Quantum Max Cut on a graph with 6 vertices and 9 edges, with weights

On 6 qubits, hᵢⱼ = (1 − SWAPᵢⱼ)/2 projects on a singlet. Bound the top eigenvalue λ of Σ w hᵢⱼ over the 9 edges:
w = 2 on 1–2, 1–4, 2–3, 3–4, 4–5, 4–6, 5–6
w = 1 on 2–4, 2–5

Bounds are rounded outwards (lower ones down, upper ones up). Percentages come from the printed bounds, and the share of λ that the matching achieves is rounded down.

Any state's score bounds λ from below. A maximum cut, {1,3,5,6} | {2,4}, misses 2–4, 5–6, and scores 13/2 as a product state. Singlets on the matching 1–4, 2–3, 5–6 leave 1/4 on the other edges, and score 6 + 10/4 = 8.5.

From above, a star of d edges has Σh ≤ (d+1)/2, so the positive parts of 2⟨h⟩ − 1 form a fractional matching. Its dual, yᵢ + yⱼ ≥ w with y = 2 on {2,4,5} (0 elsewhere), gives λ ≤ (16 + 6)/2 = 11.

Squares of Hermitian operators are nonnegative, and expand by h² = h and {hᵢⱼ, hᵢₖ} = (hᵢⱼ + hᵢₖ − hⱼₖ)/2.
  (8 − 5(h₁₂ + h₂₃) − 3h₂₄ − 2h₂₅)² = 64 − 30(h₁₂ + h₂₃) − 21h₂₄ − 15h₂₅ − 12.5h₁₃ − 7.5(h₁₄ + h₃₄) − 5(h₁₅ + h₃₅) − 3h₄₅, weight 4
  (3 − 2(h₁₄ + h₃₄))² = 9 − 6(h₁₄ + h₃₄) − 2h₁₃, weight 15
  (3 − 2(h₄₅ + h₄₆ + h₅₆))² = 9 − 6(h₄₅ + h₄₆ + h₅₆), weight 20
The weighted sum is ≥ 0, with constant 4×64 + 15×9 + 20×9 = 571. Dropping non-edges, each coefficient of −h should reach 60w:
  1–2, 2–3: 4×30 = 120
  1–4, 3–4: 4×7.5 + 15×6 = 120
  2–4: 4×21 = 84
  2–5: 4×15 = 60
  4–5: 4×3 + 20×6 = 132
  4–6: 20×6 = 120
  5–6: 20×6 = 120
So λ ≤ 571/60 < 9.5167.

Diagonalization certifies 9.29757 ≤ λ ≤ 9.29758. Measured from the lower end, the stars are 18% off and these squares 2.4%. At level k of a hierarchy, a semidefinite program finds the best sum of squares of degree-k polynomials in Paulis or swaps:
  Pauli level 1 (11 moments): λ ≤ 12.0938, 30% off
  swap level 1 (38 moments): λ ≤ 9.29758, <0.001% off
  Pauli level 2 (38 moments): λ ≤ 9.29758, <0.001% off
  swap level 2 (47 moments, 0.1 s): λ ≤ 9.29758, <0.001% off

Total spin 3 scores 0. For each lower total spin S, the top eigenvalue, and its bound from swap level 1 with ⟨hS²⟩ = S(S+1)⟨h⟩ imposed:
  S = 2, irrep [5,1], dimension 6 − 1 = 5: x/2 ≈ 5.551, where x³ − 20x² + 115x − 180 = 0; bound 5.551
  S = 1, irrep [4,2], dimension 15 − 6 = 9: 8.408; bound 8.410
  S = 0, irrep [3,3], dimension 20 − 15 = 5: x/2 ≈ 9.298, where x³ − 40x² + 503x − 1952 = 0; bound 9.298
Only S = 0 has a bound reaching λ.

By the printed squares alone, the matching achieves 8.5/9.5167 ≥ 89.3% of λ.